A ground-state bootstrap for a spin-½ chain with XXZ, ZXX, YYZ and ZYY terms

Each site n ∈ ℤ has a spin ½, with Pauli matrices Xₙ, Yₙ, Zₙ, and

H = Σₙ [XₙXₙ₊₁Zₙ₊₂ + ZₙXₙ₊₁Xₙ₊₂ − 2 (YₙYₙ₊₁Zₙ₊₂ + ZₙYₙ₊₁Yₙ₊₂)].

Without a trial state, bound ⟨YₙYₙ₊₁Zₙ₊₂⟩ and the energy per site, e, in every translation-invariant ground state.

Bounds are rounded outwards (lower ones down, upper ones up). Widths and percentages come from the printed bounds.

A ground state is stationary and no local operator A can lower its energy, so ⟨[H, A]⟩ = 0 and ⟨A†[H, A]⟩ ≥ 0. Here

[H, Xₙ] = 2i(Xₙ₋₂Xₙ₋₁Yₙ − 2Yₙ₋₂Yₙ₋₁Yₙ + 2Zₙ₋₂Yₙ₋₁Zₙ + 2Yₙ₋₁ZₙZₙ₊₁ + 2Zₙ₋₁ZₙYₙ₊₁ + YₙXₙ₊₁Xₙ₊₂ − 2YₙYₙ₊₁Yₙ₊₂ + 2ZₙYₙ₊₁Zₙ₊₂),
[H, Yₙ] = 2i(−Xₙ₋₂Xₙ₋₁Xₙ + 2Yₙ₋₂Yₙ₋₁Xₙ + Zₙ₋₂Xₙ₋₁Zₙ + Xₙ₋₁ZₙZₙ₊₁ + Zₙ₋₁ZₙXₙ₊₁ − XₙXₙ₊₁Xₙ₊₂ + 2XₙYₙ₊₁Yₙ₊₂ + ZₙXₙ₊₁Zₙ₊₂),
[H, Zₙ] = 2i(−Zₙ₋₂Xₙ₋₁Yₙ − 2Zₙ₋₂Yₙ₋₁Xₙ − Xₙ₋₁YₙZₙ₊₁ − 2Yₙ₋₁XₙZₙ₊₁ − 2Zₙ₋₁XₙYₙ₊₁ − Zₙ₋₁YₙXₙ₊₁ − 2XₙYₙ₊₁Zₙ₊₂ − YₙXₙ₊₁Zₙ₊₂).

A semidefinite program over locally translation-invariant density matrices on four spins gives only ⟨YₙYₙ₊₁Zₙ₊₂⟩ ≥ −0.708. Each line adds one equation, or the real part of one inequality, rescaled and with its strings translated to the origin. It was picked for its gain and brevity, from up to 12 violated ones tried at that step. Its value at the previous optimum and the program's new bound follow.
- A = X₁Z₂: ⟨3X₁X₂Z₃ − 6Y₁Y₂Z₃ + Z₁X₂X₃ − 2Z₁Y₂Y₃⟩ ≤ 0 (was 4.09), and now ⟨YₙYₙ₊₁Zₙ₊₂⟩ ≥ −0.508.
- A = X₁ + 2iY₁Z₂: ⟨5X₁X₂Z₃ − 30Y₁Y₂Z₃ − 3Z₁X₂X₃ − 14Z₁Y₂Y₃ − 4X₁X₂Z₄ + 8Y₁Y₂Z₄⟩ ≤ 0 (was 3.12), and now ⟨YₙYₙ₊₁Zₙ₊₂⟩ ≥ −0.491.
- A = Y₁ + 3iX₁Z₂: ⟨15X₁X₂Z₃ − 31Y₁Y₂Z₃ + 6Z₁X₂X₃ − 13Z₁Y₂Y₃ + 3X₁X₂Z₄ − 6Y₁Y₂Z₄⟩ ≤ 0 (was 3.05), and now ⟨YₙYₙ₊₁Zₙ₊₂⟩ ≥ −0.470.
- A = X₁ + 3iY₁Z₂: ⟨8X₁X₂Z₃ − 30Y₁Y₂Z₃ − Z₁X₂X₃ − 12Z₁Y₂Y₃ − 3X₁X₂Z₄ + 6Y₁Y₂Z₄⟩ ≤ 0 (was 0.39), and now ⟨YₙYₙ₊₁Zₙ₊₂⟩ ≥ −0.461.

Starting afresh from e ≤ 4.243:
- A = X₁ − iY₁Z₂: ⟨4X₁X₂Z₃ − 6Y₁Y₂Z₃ + 3Z₁X₂X₃ − 4Z₁Y₂Y₃ + X₁X₂Z₄ − 2Y₁Y₂Z₄⟩ ≤ 0 (was 14.14), and now e ≤ 1.138.
- A = Z₁X₂: ⟨X₁X₂Z₃ − 2Y₁Y₂Z₃ + 3Z₁X₂X₃ − 6Z₁Y₂Y₃⟩ ≤ 0 (was 4.93), and now e ≤ 0.585.
- A = X₁ + 3iY₁Z₂: ⟨8X₁X₂Z₃ − 30Y₁Y₂Z₃ − Z₁X₂X₃ − 12Z₁Y₂Y₃ − 3X₁X₂Z₄ + 6Y₁Y₂Z₄⟩ ≤ 0 (was 19.67), and now e ≤ 0.142.
No short condition was found that clearly improves ⟨YₙYₙ₊₁Zₙ₊₂⟩ ≤ 0.708.

The state may be averaged over complex conjugation and over the Pauli strings that commute with H, which settles many equations. With the remaining ones that fit the window (for single strings A within it), and the inequalities of all A on k adjacent spins, the bounds are as follows. Widths are those of e, relative to the estimate |e| ≈ 2.8589 from the trial state below.

spins | k | equations | ⟨YₙYₙ₊₁Zₙ₊₂⟩ | e | width / |e| | time
3 | 1 | 0 | −1 to 1 | −4.473 to 0.001 | 156% | 0.05 s
4 | 2 | 2 | −0.442 to 0.708 | −4.243 to 0.001 | 148% | 0.08 s
5 | 3 | 4 | −0.014 to 0.574 | −3.068 to −0.985 | 73% | 0.4 s
6 | 4 | 18 | 0.203 to 0.546 | −3.0044 to −1.553 | 51% | 6 s

A matrix-product state of bond dimension 32 has ⟨YₙYₙ₊₁Zₙ₊₂⟩ = 0.4830 and proves e ≤ −2.8589. On six spins:

conditions | ⟨YₙYₙ₊₁Zₙ₊₂⟩
equations only | −0.578 to 0.578
equations, k = 1 | −0.578 to 0.578
equations, k = 2 | −0.334 to 0.578
equations, k = 3 | 0.021 to 0.568
equations, k = 4 | 0.203 to 0.546
e ≤ −2.8589 only | 0.433 to 0.548
equations, k = 4, e ≤ −2.8589 | 0.443 to 0.535

The interval from commutators, of width 0.343, is 3.0 times wider than the one from the trial energy, of width 0.115. On six spins positivity alone gives e ≥ −3.0310, and commutators raise that to −3.0044, closing about 15% of its gap to −2.8589. Without a trial state, the best bounds are 0.203 ≤ ⟨YₙYₙ₊₁Zₙ₊₂⟩ ≤ 0.546 and −3.0044 ≤ e ≤ −1.553. They come from the first table's row for six spins. The programs' certificates are not printed.